Ising model on the honeycomb lattice, with J₁, J₂, J₃, J₆ and J₇

The infinite honeycomb lattice consists of the integer points (x, y) with x − y not divisible by 3, with metric R² = x² + xy + y². Each site has a spin σ = ±1, and H = Σ J σᵢσⱼ, counting each pair once, with couplings labelled by symmetry class.

class | R² | example | pairs per site
1 | 1 | (1,0) to (0,1) | 3/2
2 | 3 | (2,0) to (0,1) | 3
3 | 4 | (−1,0) to (1,0) | 3/2
6 | 12 | (−2,0) to (0,2) | 3
7 | 13 | (4,0) to (0,1) | 3

Bound the ground-state energy per site, E₀, for (J₁, J₂, J₃, J₆, J₇) = (−12, 1, −5, 2, 1), (−1, −1, −1, 1, 1), (10, 9, 5, 8, −6), (−6, 7, −5, 4, 1), (3, 1, 1, 1, 1), (3, 1, 1, 1, −1), (5, 2, 3, 1, −1) and (−8, 5, 7, 8, 2).

With spatial averages C = ⟨σᵢσⱼ⟩, the energy per site is E = (3/2)J₁C₁ + 3J₂C₂ + (3/2)J₃C₃ + 3J₆C₆ + 3J₇C₇. An inequality that holds in every state of a small cluster can be averaged over all the cluster's symmetry images. That makes it a linear constraint on these moments in any configuration, periodic or not. Below, a, b, c, … are the values on a cluster's sites, in order, and brackets give the classes of their pairs. Each step adds a constraint that the last optimum violates, and minimizes E again. The steps were picked from a wider search, with the final certificate known.

For (−12, 1, −5, 2, 1), E = −18C₁ + 3C₂ − (15/2)C₃ + 6C₆ + 3C₇. Term by term, E ≥ −75/2 at the moments (C₁, C₂, C₃, C₆, C₇) = (1, −1, 1, −1, −1).
On the triangle a (−1,0), b (1,0), c (1,2) [ab, bc in class 3; ac in 6], ⟨(a−b+c)²⟩ = 3 − 4C₃ + 2C₆ ≥ 1, as the sum is odd, so L₁ = 1 − 2C₃ + C₆ ≥ 0. It was −2 at the last optimum; now linear programming gives E ≥ −30 at (1, −1, 0, −1, −1).
On the triangle a (1,0), b (2,0), c (0,1) [ab, ac in 1; bc in 2], (b+c−a)² ≥ 1 gives L₂ = 1 − 2C₁ + C₂ ≥ 0. It was −2; now E ≥ −24 at (1, 1, 0, −1, −1).
On (0,−1), (1,0), (2,1) [ab, bc in 2; ac in 6], (a−b+c)² ≥ 1 gives L₃ = 1 − 2C₂ + C₆ ≥ 0. It was −2; now E ≥ −39/2 at (1, 1, 1, 1, −1).
On (−1,0), (1,0), (2,1) [bc in 2; ab in 3; ac in 7], (a−b+c)² ≥ 1 gives L₄ = 1 − C₂ − C₃ + C₇ ≥ 0. It was −2; now E ≥ −18 at (1/2, 0, 0, −1, −1).
On (2,−2), (−2,0), (0,2) [all pairs in class 6], (a+b+c)² ≥ 1 gives L₅ = 1 + 3C₆ ≥ 0. It was −2; now E ≥ −33/2 at (2/3, 1/3, 1/3, −1/3, −1/3).
The certificate is E + 33/2 = (9/4)L₁ + 9L₂ + (3/2)L₃ + 3L₄ + (3/4)L₅, in which no term is negative. From above, a search of periodic cells suggests σ = −1 only where x + y ≡ 0, 1, 2, 3 mod 8 (16-site cell). Per cell 4 of 24, 16 of 48, 8 of 24, 32 of 48 and 32 of 48 pairs are antiparallel, which matches the optimum, so E₀ = −33/2.
Relative to the ordering energy (a uniformly random configuration’s energy minus this one’s), 33/2, the gap went 127%, 82%, 45%, 18%, 9.1%, 0, and dropping one constraint reopens it to 18% (L₁), 73% (L₂), 12% (L₃), 18% (L₄) or 9.1% (L₅). For general couplings the multipliers are (−3J₃ − 6J₇)/4 on L₁, −3J₁/4 on L₂, (−3J₁ − 12J₂ − 12J₇)/8 on L₃, 3J₇ on L₄ and (J₁ + 4J₂ + 2J₃ + 8J₆ + 8J₇)/8 on L₅. Varying J₂ alone, the proof holds for −1/2 ≤ J₂ ≤ 2. Below −1/2 the structure is beaten by σ = +1 everywhere, with moments (1, 1, 1, 1, 1).

For (−1, −1, −1, 1, 1), E = −(3/2)C₁ − 3C₂ − (3/2)C₃ + 3C₆ + 3C₇. With L₁ to L₅, E ≥ −11/2 at (2/3, 1/3, −1/3, −1/3, −1).
On (−1,0), (1,0), (0,1) [bc in 1; ac in 2; ab in 3], (a+b−c)² ≥ 1 gives L₆ = 1 − C₁ − C₂ + C₃ ≥ 0. It was −1/3; now E ≥ −26/5 at (3/5, 1/5, −1/5, −1/3, −1).
On (4,0), (0,1), (0,2) [bc in 1; ac in 6; ab in 7], (a+b−c)² ≥ 1 gives L₇ = 1 − C₁ − C₆ + C₇ ≥ 0. It was −4/15; now E ≥ −5 at (2/3, 1/3, 0, −1/3, −2/3).
The certificate is E + 5 = (9/4)L₄ + (5/4)L₅ + (3/4)L₆ + (3/4)L₇. Take σ = −1 only where x − y ≡ 1, 2, 4, 5 mod 12 (8-site cell). Per cell 2 of 12, 8 of 24, 6 of 12, 16 of 24 and 20 of 24 pairs are antiparallel, which matches the optimum, so E₀ = −5.
Relative to the ordering energy, 5, the gap went 10%, 4.0%, 0, and dropping one constraint reopens it to 20% (L₄), 35% (L₅) or 4.0% (L₇). Dropping just L₆ costs nothing. The simpler choice of σ = −1 only where x − y ≡ 2 mod 3 (2-site cell) has moments (−1, 1, −1, 1, −1), so the certificate's nonzero term is L₅ = 4, and it lies (5/4)·4 = 5 above the lower bound.

For (10, 9, 5, 8, −6), E = 15C₁ + 27C₂ + (15/2)C₃ + 24C₆ − 18C₇. With L₁ to L₇, E ≥ −151/2 at (−1, −1, −1, −1/3, 1).
On (1,−1), (4,0), (0,1) [ac in 2; ab, bc in 7], (a−b+c)² ≥ 1 gives L₈ = 1 + C₂ − 2C₇ ≥ 0. It was −2; now E ≥ −115/2 at (−1, −1, −1, −1/3, 0).
On the sites of L₂, (a+b+c)² ≥ 1 gives L₉ = 1 + 2C₁ + C₂ ≥ 0. It was −2; now E ≥ −85/2 at (0, −1, −1, −1/3, 0).
On (2,0), (0,1), (1,2) [all pairs in class 2], (a+b+c)² ≥ 1 gives L₁₀ = 1 + 3C₂ ≥ 0. It was −2; now E ≥ −71/2 at (−1/3, −1/3, −1, −1/3, 1/3).
On the sites of L₁, (a+b+c)² ≥ 1 gives L₁₁ = 1 + 2C₃ + C₆ ≥ 0. It was −4/3; now E ≥ −61/2 at (−1/3, −1/3, −1/3, −1/3, 1/3).
On a (1,0), b (2,0), c (0,1), d (2,1), e (0,2) [ab, ac, bd, ce in 1; ad, ae, bc, de in 2; be, cd in 3], ⟨(a+b+c+d+e)²⟩ = 5 + 8C₁ + 8C₂ + 4C₃ ≥ 1, so L₁₂ = 1 + 2C₁ + 2C₂ + C₃ ≥ 0. It was −2/3; now E ≥ −51/2 at (−1/3, −1/3, 1/3, −1/3, 1/3).
The certificate is E + 51/2 = 8L₅ + 9L₈ + L₁₀ + (15/2)L₁₂. Take σ = −1 only where 7x − y ≡ 1, 2, 4, 5, 7, 8, 11, 22 mod 24 (16-site cell). Per cell 12 of 24, 32 of 48, 16 of 24, 32 of 48 and 16 of 48 pairs are antiparallel, and the moments are (0, −1/3, −1/3, −1/3, 1/3), so E₀ = −51/2.
Relative to the ordering energy, 51/2, the gap went 196%, 125%, 67%, 39%, 20%, 0, and dropping one constraint reopens it to 63% (L₅), 47% (L₈), 5.2% (L₁₀) or 20% (L₁₂). The simpler choice of σ = −1 only where 7x − y ≡ 1, 2, 4, 5, 8, 19 mod 21 (14-site cell) has moments (1/21, −1/3, −1/7, −1/3, 5/21), so the certificate's nonzero terms are L₈ = 4/21 and L₁₂ = 2/7, and it lies 9·(4/21) + (15/2)·(2/7) = 27/7 above the lower bound.

For (−6, 7, −5, 4, 1), E = −9C₁ + 21C₂ − (15/2)C₃ + 12C₆ + 3C₇. With L₁ to L₁₂, E ≥ −39/2 at (1/3, −1/3, 1/3, −1/3, −1).
On the sites of L₈, (a+b+c)² ≥ 1 gives L₁₃ = 1 + C₂ + 2C₇ ≥ 0. It was −4/3; now E ≥ −35/2 at (1/3, −1/3, 1/3, −1/3, −1/3).
On the sites of L₁₂, ⟨(a−b−c+d+e)²⟩ = 5 − 8C₁ + 8C₂ − 4C₃ ≥ 1, so L₁₄ = 1 − 2C₁ + 2C₂ − C₃ ≥ 0. It was −2/3; now E ≥ −29/2 at (0, −1/3, 1/3, −1/3, −1/3).
The certificate is E + 29/2 = (3/2)L₁ + (7/2)L₅ + (7/2)L₁₀ + (3/2)L₁₃ + (9/2)L₁₄. Take σ = −1 only where x + y ≡ 0, 1, 3, 6 mod 8 (16-site cell). Per cell 12 of 24, 32 of 48, 8 of 24, 32 of 48 and 32 of 48 pairs are antiparallel, which matches the optimum, so E₀ = −29/2.
Relative to the ordering energy, 29/2, the gap went 34%, 21%, 0, and dropping one constraint reopens it to 14% (L₁), 48% (L₅), 12% (L₁₀), 14% (L₁₃) or 21% (L₁₄). For general couplings the multipliers are (3J₁ − 6J₃)/8 on L₁, (2J₃ + 8J₆ − J₁)/8 on L₅, (J₁ + 2J₂ − J₇)/2 on L₁₀, 3J₇/2 on L₁₃ and −3J₁/4 on L₁₄. Varying J₂ alone, the proof holds for J₂ ≥ 7/2.

For (3, 1, 1, 1, 1), E = (9/2)C₁ + 3C₂ + (3/2)C₃ + 3C₆ + 3C₇. With L₁ to L₁₄, E ≥ −11/2 at (−2/3, 1/3, −1/3, −1/3, −2/3).
On the sites of L₇, (a+b+c)² ≥ 1 gives L₁₅ = 1 + C₁ + C₆ + C₇ ≥ 0. It was −2/3; now E ≥ −25/6 at (−2/9, −1/9, −1/3, −1/3, −4/9).
On a (0,−1), b (−1,0), c (1,0), d (2,1), e (1,2) [ab, de in 1; ac, cd in 2; bc, ce in 3; ad, be in 6; ae, bd in 7], ⟨(a+b+c+d+e)²⟩ = 5 + 4C₁ + 4C₂ + 4C₃ + 4C₆ + 4C₇ ≥ 1, so L₁₆ = 1 + C₁ + C₂ + C₃ + C₆ + C₇ ≥ 0. It was −4/9; now E ≥ −4 at (−1/3, −1/3, 1/3, −1/3, −1/3).
The certificate is E + 4 = (1/4)L₅ + (9/8)L₁₂ + (3/8)L₁₃ + (15/8)L₁₅ + (3/8)L₁₆. Take σ = −1 only where 4x − y ≡ 1, 2, 4, 11 mod 12 (8-site cell). Per cell 8 of 12, 16 of 24, 4 of 12, 16 of 24 and 16 of 24 pairs are antiparallel, which matches the optimum, so E₀ = −4.
Relative to the ordering energy, 4, the gap went 38%, 4.2%, 0, and dropping one constraint reopens it to 8.3% (L₁₅) or 4.2% (L₁₆). Dropping just L₅, L₁₂ or L₁₃ costs nothing. As C₁ = −1/3 − (1/6)L₅ + (1/4)L₁₂ − (1/4)L₁₃ + (3/4)L₁₅ − (1/4)L₁₆, any configuration within ε of E₀ has −1/3 − (2/3)ε ≤ C₁ ≤ −1/3 + (2/5)ε.

For (3, 1, 1, 1, −1), E = (9/2)C₁ + 3C₂ + (3/2)C₃ + 3C₆ − 3C₇. With L₁ to L₁₆, E ≥ −11/2 at (−2/3, 1/3, −1/3, −1/3, 2/3).
On the sites of L₄, (a+b−c)² ≥ 1 gives L₁₇ = 1 − C₂ + C₃ − C₇ ≥ 0. It was −1/3; now E ≥ −26/5 at (−3/5, 1/5, −1/5, −1/3, 3/5).
On a (3,−1), b (−1,0), c (1,0), d (2,0), e (0,1), f (2,1), g (0,2) [ad, cd, ce, df, eg in 1; ac, af, be, cf, cg, de, fg in 2; bc, dg, ef in 3; ae, bg in a further class 4, with R² = 7; ag, bd in a further class 5, with R² = 9; ab, bf in 7], ⟨(a−b+c+d+e+f+g)²⟩ = 7 + 10C₁ + 10C₂ + 2C₃ − 4C₇ ≥ 1, so L₁₈ = 3 + 5C₁ + 5C₂ + C₃ − 2C₇ ≥ 0. It was −2/5; now E ≥ −5 at (−2/3, 1/3, 0, −1/3, 2/3).
The certificate is E + 5 = L₅ + (1/2)L₈ + L₉ + L₁₇ + (1/2)L₁₈. Take σ = −1 only where x − y ≡ 1, 4, 8, 11 mod 12 (8-site cell). Per cell 10 of 12, 8 of 24, 6 of 12, 16 of 24 and 4 of 24 pairs are antiparallel, which matches the optimum, so E₀ = −5.
Relative to the ordering energy, 5, the gap went 10%, 4.0%, 0, and dropping one constraint reopens it to 26% (L₅), 4.0% (L₈), 4.0% (L₁₇) or 4.0% (L₁₈). Dropping just L₉ costs nothing. As C₇ = 2/3 − (7/12)L₈ − (5/12)L₉ − (1/6)L₁₇ + (1/6)L₁₈, any configuration within ε of E₀ has 2/3 − (7/6)ε ≤ C₇ ≤ 2/3 + (1/3)ε.

For (5, 2, 3, 1, −1), E = (15/2)C₁ + 6C₂ + (9/2)C₃ + 3C₆ − 3C₇. With L₁ to L₁₈, E ≥ −27/4 at (−1/2, 1/6, −1/3, −1/3, 1/2).
On a (3,−2), b (1,−1), c (−1,0), d (1,0), e (2,0), f (0,1), g (2,1), k (0,2), l (1,2), add these lines, whose means follow the arrows:
  3(eg + fk) + 2(bd + de + df + gl + kl) → 16C₁
  4gk + 2(be + bf + dg + dk + ef + el + fl) − (ae + cf) → 16C₂
  3(ek + fg) + 2dl → 8C₃
  2ac → 2C₆
  −2(ak + cg) → −4C₇
  2(bg + bk) − 2(ag + ck) → 0, in class 4
  2bl − (af + ce) → 0, in class 5
Over 2⁹ states the least sum is −10, so L₁₉ = 5 + 8C₁ + 8C₂ + 4C₃ + C₆ − 2C₇ ≥ 0. It was −1/3; now E ≥ −98/15 at (−29/45, 13/45, −1/5, −1/3, 23/45).
On a (2,−2), b (1,−1), c (1,0), d (4,0), e (0,1), f (2,1), g (0,2), k (1,2), add:
  2(ce + eg + gk) + bc + fk → 8C₁
  2(cg + ek) + be + cf + fg − (ac + df) → 5C₂
  2ck + ef → 3C₃
  −(ag + dg) → −2C₆
  −(ak + bd + de) → −3C₇
  bf + bg − (ae + dk) → 0, in class 4
  bk − cd → 0, in class 5
Over 2⁸ states the least sum is −5, so L₂₀ = 5 + 8C₁ + 5C₂ + 3C₃ − 2C₆ − 3C₇ ≥ 0. It was −8/45; now E ≥ −13/2 at (−2/3, 1/3, −1/3, −1/3, 1/3).
The certificate is E + 13/2 = (7/8)L₅ + (15/16)L₁₇ + (3/4)L₁₉ + (3/16)L₂₀. Take σ = −1 only where 7x − y ≡ 1, 2, 5, 7, 11, 16, 20, 22 mod 24 (16-site cell). Per cell 20 of 24, 16 of 48, 16 of 24, 32 of 48 and 16 of 48 pairs are antiparallel, which matches the optimum, so E₀ = −13/2.
Relative to the ordering energy, 13/2, the gap went 3.8%, 0.51%, 0, and dropping one constraint reopens it to 13% (L₅), 2.7% (L₁₇), 3.8% (L₁₉) or 0.51% (L₂₀). The simpler choice of σ = −1 only where x − y ≡ 1, 4, 8, 11 mod 12 (8-site cell) has moments (−2/3, 1/3, 0, −1/3, 2/3), so the certificate's nonzero term is L₁₉ = 2/3, and it lies (3/4)·(2/3) = 1/2 above the lower bound.

For (−8, 5, 7, 8, 2), E = −12C₁ + 15C₂ + (21/2)C₃ + 24C₆ + 6C₇. With L₁ to L₂₀, E ≥ −45/2 at (1/3, −1/3, −1/3, −1/3, −1/3).
On a (2,−2), b (0,−1), c (3,−1), d (−1,0), e (1,0), f (2,0), g (−1,1), k (2,1), l (0,2), add:
  −6(cf + ef + fk) → −18C₁
  7(ce + ck + ek) + ab + ac + ae + be + bg + eg + el + gl + kl → 30C₂
  6de → 6C₃
  al + bk + cg → 3C₆
  6(cd + dk) → 12C₇
  ag + ak + bc + bl + cl + gk − 6df → 0, in class 5
Over 2⁹ states the least sum is −15, so L₂₁ = 5 − 6C₁ + 10C₂ + 2C₃ + C₆ + 4C₇ ≥ 0. It was −8/3; now E ≥ −115/6 at (5/9, 1/9, −1/3, −1/3, −4/9).
On a (1,−3), b (2,−2), c (0,−1), d (1,−1), e (3,−1), f (1,0), g (2,0), k (4,0), l (−1,1), m (0,1), o (2,1), p (0,2), r (−2,3), add:
  −2(bd + cd + df + eg + fg + fm + go + lm + mp) → −18C₁
  3(bc + eo + lp) + bf + cf + ef + fl + fo + fp − (be + cl + op) − 2(ab + ac + ek + ko + lr + pr) → 0, in class 2
  6(ad + gk + mr) + 4(bg + cm + de + dl + gp + mo) → 42C₃
  5(bp + co + el) + 4(ae + al + bk + cr + kp + or) → 39C₆
  bl + bo + ce + cp + ep + lo − 2(af + fk + fr) → 0, in class 5
Over 2¹³ states the least sum is −33, so L₂₂ = 11 − 6C₁ + 14C₃ + 13C₆ ≥ 0. It was −4/3; now E ≥ −37/2 at (1/3, −1/3, −1/3, −1/3, 1/3).
The certificate is E + 37/2 = (21/4)L₅ + (1/4)L₁₁ + (3/2)L₂₁ + (1/2)L₂₂. Take σ = −1 only where y ≡ 0, 1 mod 4 (8-site cell). Per cell 4 of 12, 16 of 24, 8 of 12, 16 of 24 and 8 of 24 pairs are antiparallel, which matches the optimum, so E₀ = −37/2.
Relative to the ordering energy, 37/2, the gap went 22%, 3.6%, 0, and dropping one constraint reopens it to 44% (L₅), 0.28% (L₁₁), 22% (L₂₁) or 3.6% (L₂₂). The simpler choice of σ = −1 only where x − y ≡ 1, 2 mod 6 (4-site cell) has moments (1/3, −1/3, −1, 1, 1/3), so the certificate's nonzero terms are L₅ = 4 and L₂₂ = 8, and it lies (21/4)·4 + (1/2)·8 = 25 above the lower bound.

The searches whose results were kept took 2 s.